Temple's bound with a proved gap for a 10-site piece of the triangular lattice in the Hubbard model

The sites, with one orbital each, lie on a triangular grid:

 1   2   3   4
   5       6   7
     8   9
          10

The 13 nearest-neighbour bonds are 1–2–3–4, 6–7, 8–9–10, 1–5, 2–5, 3–6, 4–6, 4–7, 5–8 and 6–9. The Hamiltonian is H = −t Σ hᵢⱼ + U Σ nᵢ↑nᵢ↓, where hᵢⱼ = Σσ (c†ᵢσ cⱼσ + h.c.) hops along a bond. Here t = −1 and U = 1, so energies are in units of |t|.

With seven electrons and total spin 1/2, this finite lattice model has 13,860 multiplets, with energies E₀ ≤ E₁ ≤ …. We bound E₀ from both sides, using only products of the Hamiltonian with vectors.

Bounds are rounded outwards: lower ones (including Temple's ρ) down, and upper ones (the mean energies) up. Differences and percentages come from the printed numbers.

Temple's inequality says that a state with mean energy m and variance σ² gives E₀ ≥ m − σ²/(ρ − m), provided that m < ρ ≤ E₁. It follows from ⟨(H − E₀)(H − ρ)⟩ ≥ 0. A Ritz value for E₁ is an upper bound, so it can't serve as ρ. But the repulsion is positive, so no level Eⱼ falls as U grows, and at U = 0 all are known. The one-electron levels are −2.2009, −1.6620, −1.3437, −1, −0.6405, 0, 0.3482, 1.4821, 2.1369 and 2.8799. Listing their occupations from the lowest up, the free doublets begin:

level | occupations | energy
E₀ | 2221 | −11.4132
E₁ | 2212 | −11.0695
E₂ | 22201 | −11.0537
E₃ | 2122 | −10.7512
E₄–E₅ | 22111 | −10.7100
E₆ | 222001 | −10.4132
E₇–E₈ | 21211 | −10.3917
E₉ | 22021 | −10.3663
E₁₀ | 22102 | −10.3505
E₁₁ | 1222 | −10.2123
E₁₂–E₁₃ | 221101 | −10.0695
E₁₄ | 2220001 | −10.0650
E₁₅–E₁₆ | 21121 | −10.0480
E₁₇ | 21202 | −10.0322
E₁₈ | 22012 | −10.0068
E₁₉–E₂₀ | 12211 | −9.8528
E₂₁–E₂₂ | 212101 | −9.7512
E₂₃ | 20221 | −9.7297
E₂₄ | 220201 | −9.7258
E₂₅–E₂₆ | 2211001 | −9.7213
E₂₇–E₂₈ | 221011 | −9.7100
E₂₉–E₃₀ | 21112 | −9.6885
E₃₁–E₃₂ | 12121 | −9.5091
E₃₃ | 12202 | −9.4933
E₃₄–E₃₅ | 211201 | −9.4075

The free E₁ gives ρ = −11.070, but at U = 1 the best trial state has m = −10.2952955, which is above it. So start from E₃₄ ≥ −9.408 and raise U in steps, with the start and the steps planned from the numerical low spectrum up to the final U. Eⱼ ≥ x means that at most j levels lie below x, so finding i of them in a window under x leaves at most j − i below the window, there and at all larger U. Residuals verify each value to 10⁻⁴ (1.2 s in all, without the planning).

U | known | eigenvalues found below that | conclusion
0.05 | E₃₄ ≥ −9.408 | −9.4273, −9.4413, −9.4428 | E₃₁ ≥ −9.443
0.15 | E₃₁ ≥ −9.443 | −9.4900, −9.5091, −9.5223, −9.5271, −9.5333, −9.5359, −9.5406, −9.5467, −9.5574, −9.5660, −9.6594, −9.6744 | E₁₉ ≥ −9.675
0.25 | E₁₉ ≥ −9.675 | −9.6873, −9.6976, −9.7319, −9.7469, −9.7495, −9.7742, −9.7929, −9.8876 | E₁₁ ≥ −9.888
0.35 | E₁₁ ≥ −9.888 | −9.9103, −9.9252, −9.9371, −9.9641, −9.9923 | E₆ ≥ −9.993
0.6 | E₆ ≥ −9.993 | −9.9966, −10.0229, −10.0655 | E₃ ≥ −10.066
0.8 | E₃ ≥ −10.066 | −10.1056, −10.1389 | E₁ ≥ −10.139

So ρ = −10.139 is valid at U = 1, whereas such a chain from E₂₁ or E₃₁ is estimated to end near −10.30 or −10.24. The trial states are Lanczos vectors grown from the free ground doublet, which has Σ⟨nᵢ↑nᵢ↓⟩ = 0.076 + 0.173 + 0.130 + 0.124 + 0.268 + 0.177 + 0.062 + 0.096 + 0.150 + 0.013 = 1.269, and so m ≈ −11.4132 + 1×1.269. The tridiagonal matrix begins with −10.14, −4.64, −4.09, −1.26, 0.11 on its diagonal and 0.79, 2.52, 3.46, 4.81 beside it. Lehmann's bound is Temple's for the vector of the same Krylov space that makes it highest. Widths are shares of the 0.151 that m gains in all.

Lanczos steps | m ≥ E₀ | σ² | ρ − m | Temple | width | Lehmann | width
0 | −10.1446 | 0.621 | 0.0056 | −121.1 | 73480% | −121.1 | 73480%
1 | −10.255 | 0.123 | 0.116 | −11.32 | 705% | −11.17 | 606%
2 | −10.279 | 0.0565 | 0.140 | −10.69 | 272% | −10.55 | 179%
3 | −10.2877 | 0.0289 | 0.1487 | −10.49 | 134% | −10.40 | 74%
4 | −10.291 | 0.0131 | 0.152 | −10.378 | 58% | −10.339 | 32%
6 | −10.2942 | 0.00310 | 0.1552 | −10.315 | 14% | −10.305 | 7.2%
8 | −10.29486 | 0.000958 | 0.15586 | −10.3011 | 4.1% | −10.2976 | 1.8%
10 | −10.29508 | 0.000423 | 0.15608 | −10.2978 | 1.8% | −10.29605 | 0.64%
12 | −10.29520 | 0.000243 | 0.15620 | −10.2968 | 1.1% | −10.29563 | 0.28%
15 | −10.29527 | 0.000077 | 0.15627 | −10.29577 | 0.33% | −10.29541 | 0.093%
20 | −10.2952955 | 0.0000045 | 0.1562955 | −10.295325 | 0.020% | −10.295307 | 0.0076%

Taking E₀ ≈ −10.2952955, after three steps the upper bound is off by 0.0076 and Temple's by 0.19. The inequality allows the admixed states to sit at ρ, 0.156 above E₀, while their typical excitation energy σ²/(m − E₀) is 0.0289/0.0076 ≈ 3.8. The numerical E₁ ≈ −9.936 in place of ρ would narrow Temple's last bracket by a factor of 2.30. Temple's last bound is −10.295325, and Lehmann's best gives −10.295307 ≤ E₀ ≤ −10.2952955. This doublet is nondegenerate, with the next at least 0.1562955 higher.